The Ising ferromagnet in a field on the triangle-centred kagome lattice, from its Lee–Yang zeros

The infinite triangle-centred kagome lattice has sites A to E in each cell (r₁,r₂). The bonds are A–B, A–C(−1,0), A–E(0,−1), B–C, B–C(−1,0), B–D, B–E, B–E(0,−1), C–D, C–E, C–E(1,−1), D–E and their translates, where a bare letter means cell 0. Relative to all spins up, each bond of unlike spins has weight u = e^(−2βJ) = 3/5, and each down spin z = e^(−2βh) = 1/2. Bound p = lim (ln Z)/N per site.

Bounds are rounded outwards (lower ones down, upper ones up), and the table's gaps come from the printed numbers.

By Lee and Yang all zeros lie at z = e^(iθ), so p is the mean of g(x) = ½ ln(1/4 + (1/2)x) over x = 2 − 2cos θ in [0, 4], and g's derivatives alternate in sign. The cluster expansion p = Σ bₖzᵏ gives cₖ = ⟨cos kθ⟩ = −k bₖ, and then ⟨x⟩ = 2 − 2c₁, ⟨x²⟩ = 6 − 8c₁ + 2c₂, and so on.

A cell has two sites of coordination 3 and three sites of coordination 6, twelve bonds, eight triangles and six four-rings. Expanding the density of down spins on Weitz's tree of self-avoiding walks gives, per cell of five sites:
5b₁ = 2u³ + 3u⁶, so c₁ ≈ −0.1144
5b₂ = −u⁶ + 6u⁷ − 6u⁹ + 6u¹⁰ − (15/2)u¹², so c₂ ≈ −0.03232
5b₃ = 3u⁸ + (20/3)u⁹ − 12u¹⁰ + 12u¹¹ + 11u¹² − 48u¹³ + 12u¹⁴ + 30u¹⁵ − 42u¹⁶ + 29u¹⁸, so c₃ ≈ −0.03865
5b₄ = 2u⁹ + 12u¹⁰ − 6u¹¹ − (25/2)u¹² + 48u¹³ − 81u¹⁴ − 38u¹⁵ + 168u¹⁶ − 216u¹⁷ − 69u¹⁸ + 384u¹⁹ − 165u²⁰ − 174u²¹ + 282u²² − (543/4)u²⁴, so c₄ ≈ −0.03642
5b₅ = 6u¹⁰ + 6u¹¹ + 4u¹² − 24u¹³ + 63u¹⁴ − (88/5)u¹⁵ − 300u¹⁶ + 360u¹⁷ − 100u¹⁸ − 792u¹⁹ + 1443u²⁰ − 240u²¹ − 1806u²² + 2682u²³ + 195u²⁴ − 3060u²⁵ + 1701u²⁶ + 1086u²⁷ − 1914u²⁸ + (3543/5)u³⁰, so c₅ ≈ −0.03451
The next cₖ are about −0.0308, −0.0292, −0.0266.

For k = 0, 1, …, the moments mₖ = ⟨xᵏ⟩ begin 1, 174124/78125, then about 6.85051, 23.1213, 81.5478, 295.108. The means of (4 − x)xᵏ begin 138376/78125, then about 2.06463, 4.28077, 10.9374, 31.0834. These means, and the rules and series below, use the unrounded cₖ.

A Gauss, Radau or Lobatto rule replaces the spectrum by a few weighted nodes with the same moments up to order K, fixing none, one or both ends of x's range as nodes. The others are the roots of a polynomial that is orthogonal under the weight which vanishes at those ends. The rule integrates a Hermite interpolant of g, whose remainder has one sign, so rules with a node at 0 give lower bounds and the others upper bounds.
K = 1: Lobatto gives 0.4428 g(0) + 0.557197 g(4) ≈ −0.30693 + 0.22592, so p ≥ −0.082.
   Gauss gives g(2.229), so p ≤ 0.156.
K = 2: Radau gives 0.2749 g(0) + 0.7251 g(3.074) ≈ −0.191 + 0.210, so p ≥ 0.019.
   Radau gives 0.6249 g(1.166) + 0.3751 g(4) ≈ −0.057 + 0.152, so p ≤ 0.095.
K = 3: Lobatto gives 0.19386 g(0) + 0.51685 g(2.073) + 0.28929 g(4) ≈ −0.134 + 0.065 + 0.117, so p ≥ 0.048.
   Gauss, from the roots of x² − 4.1704x + 2.4444, gives 0.4480 g(0.7055) + 0.5520 g(3.465) ≈ −0.113 + 0.189, so p ≤ 0.076.
K = 4: Radau, from the roots of x² − 5.0751x + 5.2250, gives 0.1463 g(0) + 0.3985 g(1.436) + 0.45520 g(3.6394) ≈ −0.1014 − 0.0065 + 0.1656, so p ≥ 0.057.
   Radau, from the roots of x² − 3.1735x + 1.2824, gives 0.3464 g(0.4753) + 0.4226 g(2.698) + 0.2310 g(4) ≈ −0.124 + 0.099 + 0.094, so p ≤ 0.069.

Gaps are relative to the last row's midpoint, p ≈ 0.0637.
K | p ≥ | p ≤ | gap/p
5 | 0.0612 | 0.0658 | 7.2%
6 | 0.0627 | 0.0646 | 3.0%
7 | 0.06330 | 0.06413 | 1.3%
8 | 0.06356 | 0.06393 | 0.58%
These rules and 8 exact moments took 0.6 s. Up to K = 1 the lower rules don't beat the trivial p ≥ 0. The cluster expansion begins with about 0.05720 + 0.004040 + 0.001610 + 0.0005691 ≈ 0.06342. Over a range of z, until the bounds grow wide, K = 8 gives:
z | p ≥ | p ≤
1/10 | 0.011614 | 0.011615
1/4 | 0.029853 | 0.029854
1/2 | 0.06356 | 0.06393
3/4 | 0.099 | 0.112

The magnetization is M = ⟨(3/4)/(1/4 + (1/2)x)⟩. That function's derivatives have the opposite signs, so the K = 8 rules swap sides and give 0.8485 ≤ M ≤ 0.8549. Using only |cₖ| ≤ 1 beyond order 8 would leave a gap of 0.00079 in p, 2.1 times the one in the row K = 8.